Delsarte–Yudin bounds for 39 pure states on ℂP² with the Gaussian core exp(−10r²)

N = 39 pure states of a system with 3 levels act as classical particles. Unit vectors x and y have the distance r = √(1 − |⟨x,y⟩|²). The energy E sums exp(−10r²) over all 741 pairs, and E₀ is its minimum.

Bounds are rounded outwards (lower ones down, upper ones up). Gaps come from the printed bounds.

With t = |⟨x,y⟩|², a pair has f(t) = exp(10t − 10). The zonal polynomials of ℂP² are P₁ = (3t − 1)/2, P₂ = (10t² − 8t + 1)/3, P₃ = (35t³ − 45t² + 15t − 1)/4, P₄ = (126t⁴ − 224t³ + 126t² − 24t + 1)/5, P₅ = (462t⁵ − 1050t⁴ + 840t³ − 280t² + 35t − 1)/6, … By the addition theorem, each structure factor S_k = 1 + (2/39) Σ_pairs P_k(t) is a sum of squares. For h = Σ c_k P_k,
E = 760.5 c₀ − 19.5 h(1) + Σ_pairs (f − h) + 19.5 Σ_(k≥1) c_k S_k,
so E₀ ≥ 760.5 c₀ − 19.5 h(1) if h ≤ f and c₁, c₂, … ≥ 0.

Where should h touch f? The uniform moments are ⟨t^j⟩ = 1/3, 1/6, 1/10, 1/15, 1/21, … If S₁ to S_m vanished, a particle's 38 partners would have Σ t^j = 39⟨t^j⟩ − 1 = 12, 11/2, 29/10, 8/5, 6/7, … up to j = m. Rule m, the Gauss or Radau quadrature for these sums, puts w partners at each root t of a polynomial. As f's derivatives are nonnegative, its Hermite interpolant there is an h ≤ f. Each has c_k ≥ 0, and proves E₀ ≥ 19.5 Σ w f. The last column is the rule's own 1 + Σ w P_(m+1)(t), which no real configuration can make negative. All entries are calculated from the unrounded t and w.
m | polynomial | t (w) | f(t) | lower bound | S_(m+1)
1 | 19t − 6 | 6/19 (38) | 0.001068 | 0.79 | −5.7
2 | t(24t − 11) | 0 (11.82), 11/24 (26.18) | 4.540×10⁻⁵, 0.004442 | 2.27 | −3.3
3 | 100t² − 68t + 7 | 0.126 (21.15), 0.554 (16.85) | 0.0001608, 0.01151 | 3.847 | −0.33
4 | t(35t² − 25t + 3) | 0 (2.17), 0.153 (19.87), 0.562 (15.97) | 4.540×10⁻⁵, 0.0002088, 0.01249 | 3.970 | 2.9
At m = 5, 35t³ + 75t² − 65t + 7 has a root outside (0, 1). Rule 4 has S₆ = 1.5, S₇ = −0.81, S₈ = 1.8, S₉ = 0.96, S₁₀ = 1.4.

For an explicit h of degree 4, round the nodes to 0, 0.15, 0.15, 0.55, 0.55 (doubled where h is tangent). Calculated unrounded and shown to 6 decimals, f's divided differences are
order 0: 0.000045, 0.000203, 0.000203, 0.011109, 0.011109
order 1: 0.001054, 0.002035, 0.027264, 0.11109
order 2: 0.006539, 0.063073, 0.209565
order 3: 0.102788, 0.366231
order 4: 0.478987
h = 0.000045 + 0.001054t + 0.006539t(t − 0.15) + 0.102788t(t − 0.15)² + 0.478987t(t − 0.15)²(t − 0.55)
= 0.000045 − 0.003542t + 0.065513t² − 0.304351t³ + 0.478987t⁴
= 0.011281 + 0.056816 P₁ + 0.087014 P₂ + 0.062535 P₃ + 0.019007 P₄.
Here f − h = t(t − 0.15)²(t − 0.55)² f⁽⁵⁾(ξ)/120 ≥ 0, h(1) = 0.236653 and E₀ ≥ 3.96.

Rule 4 violates S₇ ≥ 0. Linear programs go further, with h ≤ f proved in interval arithmetic.
degree | k > 4 held at S_k ≈ 0 | nearest shells t (w) with w ≥ 0.01, uncertified | lower bound | next S_k ≤ −0.002 (k ≤ 18) | seconds
7 | 7 | 0.073 (8.93), 0.188 (13.41), 0.564 (15.67) | 3.990 | – | 0.05

The best of 1000 numerical descents has, numerically, 10 kinds of site, with t from 0.022 to 0.640. Its verified energy gives 3.990 ≤ E₀ ≤ 4.197. Relative to the upper bound, the gap is 81% at degree 1, 46% at 2, 8.3% at 3, 5.4% at 4 and 4.9% at 7.

Of the remaining gap of 0.207, Σ (f − h) supplies 41.1% (all shares are uncertified, and from unrounded values). Here the trial's pairs are assigned to the relaxed optimum's nearest shell in t:
r | partners, relaxed | partners, trial | share of gap
0.660 | 15.7 | 15.13 | 33.2%
0.901 | 13.4 | 12 | 7.1%
0.963 | 8.93 | 10.87 | 0.8%
The S_k supply 58.9%. Forbidding P_k at degree 7 adds the last column to the relative gap. A 0 means zero within the solvers' tolerance.
k | c_k | relaxed S_k | trial S_k | share of gap | loss
1 | 0.0600 | 0 | 0.00048 | 0.3% | 93%
2 | 0.0931 | 0 | 0.0054 | 4.7% | 70%
3 | 0.0693 | 0 | 0.018 | 11.7% | 40%
4 | 0.0225 | 0 | 0.17 | 35.2% | 2.4%
5 | 0 | 3.0 | 2.8 | 0% | 0
6 | 0 | 1.0 | 0.81 | 0% | 0
7 | 0.00193 | 0 | 0.38 | 7.0% | 0.48%

No slack term can exceed the gap, so a ground state has every r ≥ 0.31 (by interval bounds on the last f − h; the trial's least is 0.600) and S₁ ≤ 0.207/(19.5c₁) ≤ 0.18.